Error bounds on the dipole moment μ_z of phenylacetylene

Phenylacetylene, C₈H₆, is the planar ring C(CCH)–CH–CH–CH–CH–CH, numbered 1 to 6 in that order, with C7–C8 on C1. The ring atoms lie on a circle in the yz plane, with z pointing from its centre to C1 and numbers increasing from +z towards +y, and outside bonds are radial. Its bonds, and their symmetric copies, are C1–C2 = 1.41, C2–C3 = 1.40, C3–C4 = 1.40, C1–C7 = 1.43, C7–C8 = 1.21 and C–H = 1.09 Å. Ĥ is the Coulomb Hamiltonian of 8 π electrons (46 more are frozen) in 8 orbitals: π₁² π₂² π₃² π₄² of Hartree–Fock (RHF) in cc-pVDZ, and the 4 virtual π combinations closest to the STO-3G space. Its rounded integrals define a finite-basis problem, not the continuum one. Energies are in mEh, with totals counted from E(RHF) = −306.400 Eh. The Fock levels are π₁ −520 (24% on C1), π₂ −425 (34% on C7), π₃ −343, π₄ −317, π₅ 192, π₆ 232, π₇ 373 (28% on C7) and π₈ 489 (24% on C1). Percentages are uncertified weights of orbitals on atoms and, below, of vectors in excitations i → a of the RHF determinant (only the largest are listed).

ψ is the lowest of 924 ¹A₁ states (in C₂v), and A is the dipole moment μ_z, Σqz over all charges q, about the centre of nuclear charge (in D). Operators are projected on these states. Atomic orbitals are the valence STO-3G functions, projected on the active orbitals and Löwdin-orthogonalized. Enclose ⟨A⟩ in ψ from the means E, a and standard deviations σ, Δ of Ĥ, A in trial states φ: Ritz vectors in the Hartree–Fock determinant's Krylov spaces. A sharp floor under the second level may be used. Bounds are rounded outwards. Widths are taken from the printed bounds; other table entries, intermediate steps and diagnostics use unrounded values.

As an exception, ratios quoted in the text come from the printed numbers. Bounds on sin θ and the margin after ± are rounded up, and the worst-case cos θ down.

The one-electron matrix of A has the rounded eigenvalues −15.6, −9.8, −2.8, 0.5, 0.6, 7.2, 7.3, 10.7, and the frozen electrons add 1.7. Filling the unrounded ones from either end with 4 pairs gives A₋ = −54 ≤ A ≤ A₊ = 54. Shell by shell, RHF gives 1.668 (frozen electrons) + 2×1.176 (π₁) − 2×4.697 (π₂) + 2×3.903 (π₃) − 2×1.575 (π₄) ≈ −0.72. The determinant's Δ² = 2×4.78² (π₄ → π₅) + 2×3.33² (π₃ → π₆) + 2×1.35² (π₂ → π₇) + 2×0.976² (π₄ → π₇) + 2×0.879² (π₄ → π₈) + … ≈ 8.71², and its σ² = 266² is 9.1% π₃² → π₆², 8.7% π₃ π₄ → π₅ π₆ and 7.4% π₂ π₄ → π₅ π₇. The second ¹A₁ level (22% π₂ → π₅), rounded down, is β = 256. A verified Cholesky factorization of Ĥ − β plus a rank-one term proves that only ψ lies below it (this step needs the whole matrix, and is not timed below).

Write ψ = φ cos θ + χ sin θ, with χ ⊥ φ. Any admixture of levels above β adds to the spread of φ's energy, so (Temple, Eckart) tan θ ≤ σ/(β − E), which for Krylov 2 is 115.7/(256 + 75.2): at worst, sin θ = 0.3298 and cos θ = 0.9440. If B ⪰ 0 has mean b in φ, Cauchy–Schwarz gives ⟨B⟩ ≥ ⟨ψ|B|φ⟩²/b ≥ (b cos θ − Δ sin θ)²/b for a positive bracket (Weinhold). Here a = −0.7 and Δ = 7.816. For B = A + 54 the bracket is 53.3×0.9440 − 7.816×0.3298 = 47.7, so ⟨A⟩ ≥ −54 + 47.7²/53.3 ≈ −12. For B = 54 − A the bracket is 54.7×0.9440 − 7.816×0.3298 = 49.1, so ⟨A⟩ ≤ 54 − 49.1²/54.7 ≈ 10. Without Δ, the bound a ± (A₊ − A₋) sin θ = −0.7 ± 35.7 is 3.2 times as wide.

The same steps for each trial state, with the milliseconds taken to find it, give:
φ | dimension | ms | E | σ | a | Δ | sin θ ≤ | lower | upper
RHF | 1 | <0.1 | 0.0 | 266 | −0.7 | 8.71 | 0.720 | −37 | 36
Krylov 2 | 2 | 2 | −75.2 | 116 | −0.7 | 7.82 | 0.330 | −12 | 10
Krylov 4 | 4 | 3 | −88.2 | 32.6 | −0.7 | 7.26 | 0.0945 | −2.5 | 1.2
Krylov 6 | 6 | 5 | −89.0 | 6.59 | −0.63 | 7.19 | 0.0192 | −0.93 | −0.33
Krylov 8 | 8 | 6 | −89.0 | 1.93 | −0.62 | 7.19 | 0.00559 | −0.70 | −0.53
Krylov 12 | 12 | 9 | −89.0 | 0.207 | −0.603 | 7.20 | 0.000600 | −0.612 | −0.593
Krylov 16 | 16 | 13 | −89.0 | 0.0171 | −0.6014 | 7.20 | 4.97×10⁻⁵ | −0.6022 | −0.6007

The RHF value, −0.71789, is first excluded by Krylov 8, and Krylov 16 proves that correlation in this space raises ⟨A⟩ by 0.1156 to 0.1172 D. ⟨A⟩ is negative, as Krylov 6 is the first to prove. The width at Krylov 16 is 1.3% of 0.117, the distance from RHF's −0.718 to the uncertified true −0.601.

Diagonalization (uncertified) gives E₀ = −89.00 and ⟨A⟩ = −0.60140, and locates the slack. For some of the trial states, the table compares the bound on sin θ that an exact E₀ would allow with the true value, and then shows what the error χ is made of and how much it changes ⟨A⟩:
φ | E − E₀ | Eckart's √((E − E₀)/(β − E₀)) | true sin θ | χ | cosine of χ and (A − a)φ | linear term, sin 2θ ⟨χ, Aφ⟩ | ⟨A⟩ − a
Krylov 2 | 14 | 0.20 | 0.14 | 71% doubles | 0.048 | 0.10 | 0.11
Krylov 4 | 0.77 | 0.048 | 0.030 | 78% doubles | 0.13 | 0.055 | 0.054
Krylov 6 | 0.037 | 0.011 | 0.0073 | 58% doubles | 0.27 | 0.029 | 0.029
Krylov 8 | 0.0037 | 0.0033 | 0.0027 | 47% singles | 0.39 | 0.015 | 0.015
Krylov 12 | 3.6×10⁻⁵ | 0.00033 | 0.00023 | 52% singles | 0.34 | 0.0011 | 0.0011

At Krylov 4, the bound on sin θ is 3.1 times the truth: it allows for an error only 345 above E₀, while the root-mean-square excitation is 1070. For Krylov 4, (A − a)φ is 91% singles and χ mainly doubles, and taking the two as parallel overstates the linear term 7.7-fold.

With Krylov 16's sin θ ≤ 4.97×10⁻⁵, other observables are bounded too:
observable | range | RHF | a | Δ | lower | upper
C3–C8 spin correlation, the scalar product of the π spins on the two atoms, averaged over its C₂v images | [−0.5, 0.25] | −1×10⁻⁵ | 0.009971 | 0.201 | 0.009950 | 0.009991
π population of C6, the number of electrons in its atomic orbital, averaged over its C₂v images | [0, 2] | 0.9843 | 0.990457 | 0.430 | 0.990414 | 0.990501